Stacking of close-packed layers, with J₁, J₂, J₃, K and L

An infinite stack of close-packed layers has each layer in position A, B or C, unlike the one below. Let σᵢ = +1 if the step to layer i is A→B, B→C or C→A, and −1 otherwise. The energy is the sum over i of w = −J₁σᵢ₋₁σᵢ − J₂σᵢ₋₂σᵢ − J₃σᵢ₋₃σᵢ − Kσᵢ₋₄σᵢ₋₃σᵢ₋₁σᵢ − Lσᵢ₋₅σᵢ₋₄σᵢ₋₁σᵢ. Bound the least energy per layer, E₀, over all sequences, for (J₁, J₂, J₃, K, L) = (−3, −2, −1, 1, −2), (−3, −1, −1, −1, −1) and (−2, −5, −4, −5, −4).

Call a layer h if its two neighbours have the same position, and c otherwise. Then σ changes sign exactly at the h layers, so the letters fix every term. A sequence is a walk v → v′ on 16 states, the last four symbols, and w(x) is the cost of appending x. For any function u, u(v′) − u(v) telescopes, so E₀ ≥ min [w + u(v′) − u(v)] over all steps. Any cycle's mean cost is an upper bound, and the best u reaches the minimum mean cycle.

For (−3, −2, −1, 1, −2), no step is cheaper than appending h to chcc, so E₀ ≥ −3 − 2 − 1 − 1 − 2 = −9.

v | w(c) | w(h)
cccc | 7 | −7
ccch | 1 | −1
cchc | 5 | −5
cchh | 3 | −3
chcc | 9 | −9
chch | 3 | −3
chhc | 7 | −7
chhh | 5 | −5
hccc | 3 | −3
hcch | −3 | 3
hchc | 1 | −1
hchh | −1 | 1
hhcc | 5 | −5
hhch | −1 | 1
hhhc | 3 | −3
hhhh | 1 | −1

Write the state as abde, with c = +1 and h = −1. A linear program finds the best polynomial u of each degree.
Karp's algorithm finds the cycle (cchchhch) = 8H, which gives E₀ ≤ −7/2. Gaps are relative to the full range of the energy per layer, from the minimum to the maximum mean cycle, 21/2.
Degree 1, 4 coefficients: u = b − e gives E₀ ≥ −5, a gap of 14%.
Degree 2, 10 coefficients: u = (4ab + ad + 4bd + 3be − 4d − 8e − 2ae)/4 gives E₀ ≥ −7/2. Then no excess Δ = w + u(v′) − u(v) + 7/2 is negative:

v | u | Δ(c) | Δ(h)
cccc | −1/2 | 21/2 | 0
ccch | 3 | 1/2 | 2
cchc | −1 | 7/2 | 0
cchh | 5/2 | 3/2 | 2
chcc | −6 | 33/2 | 0
chch | 1/2 | 9/2 | 0
chhc | −5/2 | 19/2 | 0
chhh | 4 | 11/2 | 0
hccc | −2 | 8 | 11/2
hcch | −1/2 | 0 | 19/2
hchc | −3/2 | 0 | 9/2
hchh | 0 | 0 | 17/2
hhcc | −7/2 | 10 | 3/2
hhch | 1 | 0 | 7/2
hhhc | 1 | 2 | 1/2
hhhh | 11/2 | 0 | 5/2

Δ vanishes along hhch → hchc → chcc → hcch → cchc → chch → hchh → chhc → hhch, which repeats (cchchhch), the polytype 8H with layers ABCACBCB, so E₀ = (J₂ − K + 2L)/2 = −7/2. No other cycle ties. A cheapest fault, …(cchchhch) hch (cchchhch)…, pays 7/2 on hhch → hchh. Now vary K alone. As E₀ is concave, certificates at the crossings and limits (not shown) prove the whole table.

a ground state | E₀ | range
(ch) = 4H | K | K ≤ −4
(ccchhhh) = 7H | (5K − 8)/7 | −4 ≤ K ≤ −26/17
(cchchhch) = 8H | (−6 − K)/2 | −26/17 ≤ K ≤ 10/3
(cch) = 6H | (−4 − 3K)/3 | K ≥ 10/3

For (−3, −1, −1, −1, −1), no step is cheaper than appending h to cccc, so E₀ ≥ −3 − 1 − 1 − 1 − 1 = −7.

v | w(c) | w(h)
cccc | 7 | −7
ccch | 3 | −3
cchc | 5 | −5
cchh | 5 | −5
chcc | 5 | −5
chch | 1 | −1
chhc | 3 | −3
chhh | 3 | −3
hccc | 5 | −5
hcch | 1 | −1
hchc | 3 | −3
hchh | 3 | −3
hhcc | 3 | −3
hhch | −1 | 1
hhhc | 1 | −1
hhhh | 1 | −1

Karp's algorithm finds the cycle (cchhhh) = 18R, which gives E₀ ≤ −5/3. Gaps are relative to the full range, 26/3.
Degree 1, 4 coefficients: u = −b − 2d − 2e gives E₀ ≥ −3, a gap of 15%.
Degree 2, 10 coefficients: u = (4ad + 3be − 6a − 7b − 7d − 15e − 2ab − 5ae − 2bd − 2de)/7 gives E₀ ≥ −15/7, a gap of 5.5%.
Degree 3, 14 coefficients: u = (ad + abe − 7a − 9b − 9d − 12e − 2ab − 3ae − 4bd − 4de − 2abd − 4bde)/6 gives E₀ ≥ −5/3. Then no excess Δ = w + u(v′) − u(v) + 5/3 is negative:

v | u | Δ(c) | Δ(h)
cccc | −9 | 26/3 | 2
ccch | −5/3 | 14/3 | 2/3
cchc | −5/3 | 6 | 4/3
cchh | 1/3 | 14/3 | 0
chcc | −7/3 | 4 | 0
chch | 3 | 4/3 | 0
chhc | −5/3 | 6 | 8/3
chhh | 11/3 | 10/3 | 0
hccc | −5 | 8/3 | 0
hcch | 1 | 0 | 0
hchc | 5/3 | 2/3 | 0
hchh | 7/3 | 2/3 | 0
hhcc | −1/3 | 0 | 0
hhch | 7/3 | 0 | 8/3
hhhc | 7/3 | 0 | 2/3
hhhh | 5 | 0 | 2/3

Δ vanishes along hhhh → hhhc → hhcc → hcch → cchh → chhh → hhhh, which repeats (cchhhh), the polytype 18R with layers ABCACACABCBCBCABAB, so E₀ = (J₁ − J₂ + J₃ + K + L)/3 = −5/3. No other cycle ties. A cheapest fault, …(cchhhh) h (cchhhh)…, pays 2/3 on hhhh → hhhh. Now vary J₃ alone.

a ground state | E₀ | range
(h) = 2H | J₃ | J₃ ≤ −2
(cchhhh) = 18R | (J₃ − 4)/3 | −2 ≤ J₃ ≤ −4/5
(chchhhh) = 14H | (−12 − J₃)/7 | −4/5 ≤ J₃ ≤ 1/4
(chchh) = 10H | (−8 − 3J₃)/5 | 1/4 ≤ J₃ ≤ 7/3
(chh) = 9R | (−2 − 3J₃)/3 | J₃ ≥ 7/3

For (−2, −5, −4, −5, −4), no step is cheaper than appending h to cccc, so E₀ ≥ −2 − 5 − 4 − 5 − 4 = −20.

v | w(c) | w(h)
cccc | 20 | −20
ccch | 2 | −2
cchc | 12 | −12
cchh | 10 | −10
chcc | 10 | −10
chch | −8 | 8
chhc | 2 | −2
chhh | 0 | 0
hccc | 12 | −12
hcch | −6 | 6
hchc | 4 | −4
hchh | 2 | −2
hhcc | 2 | −2
hhch | −16 | 16
hhhc | −6 | 6
hhhh | −8 | 8

Karp's algorithm finds the cycle (cchch) = 15R, which gives E₀ ≤ −32/5. Gaps are relative to the full range, 132/5.
Degree 1, 4 coefficients: u = −4d − 3e gives E₀ ≥ −14, a gap of 29%.
Degree 2, 10 coefficients: u = (−b − 3d − 3e − 9ae)/2 gives E₀ ≥ −9, a gap of 9.8%.
Degree 3, 14 coefficients: u = (a − b − 5d − 9e − 17ab + 2ad − 19bd − 23de − 10bde)/5 gives E₀ ≥ −32/5. Then no excess Δ = w + u(v′) − u(v) + 32/5 is negative:

v | u | Δ(c) | Δ(h)
cccc | −81/5 | 132/5 | 16/5
ccch | 3/5 | 68/5 | 0
cchc | 29/5 | 76/5 | 0
cchh | −19/5 | 108/5 | 0
chcc | 13/5 | 16/5 | 0
chch | 57/5 | 0 | 32/5
chhc | 7/5 | 8/5 | 32/5
chhh | −1/5 | 8/5 | 0
hccc | −53/5 | 64/5 | 28/5
hcch | 31/5 | 0 | 12/5
hchc | 13 | 0 | 4/5
hchh | 17/5 | 32/5 | 4/5
hhcc | −27/5 | 16/5 | 16
hhch | 17/5 | 0 | 112/5
hhhc | −5 | 0 | 104/5
hhhh | −33/5 | 0 | 72/5

Δ vanishes along chch → hchc → chcc → hcch → cchc → chch, which repeats (cchch), the polytype 15R with layers ABCACBCABACABCB, so E₀ = (3J₂ + 3J₃ + 3L − J₁ − K)/5 = −32/5. No other cycle ties. A cheapest fault, …(cchch) ch (cchch)…, pays 4/5 on hchc → chch. Now vary J₃ alone.

a ground state | E₀ | range
(cch) = 6H | (8 + 3J₃)/3 | J₃ ≤ −50/3
(cchch) = 15R | (3J₃ − 20)/5 | −50/3 ≤ J₃ ≤ −10/3
(ch) = 4H | −6 | −10/3 ≤ J₃ ≤ 2
(chchh) = 10H | (−24 − 3J₃)/5 | 2 ≤ J₃ ≤ 46/3
(chh) = 9R | (4 − 3J₃)/3 | J₃ ≥ 46/3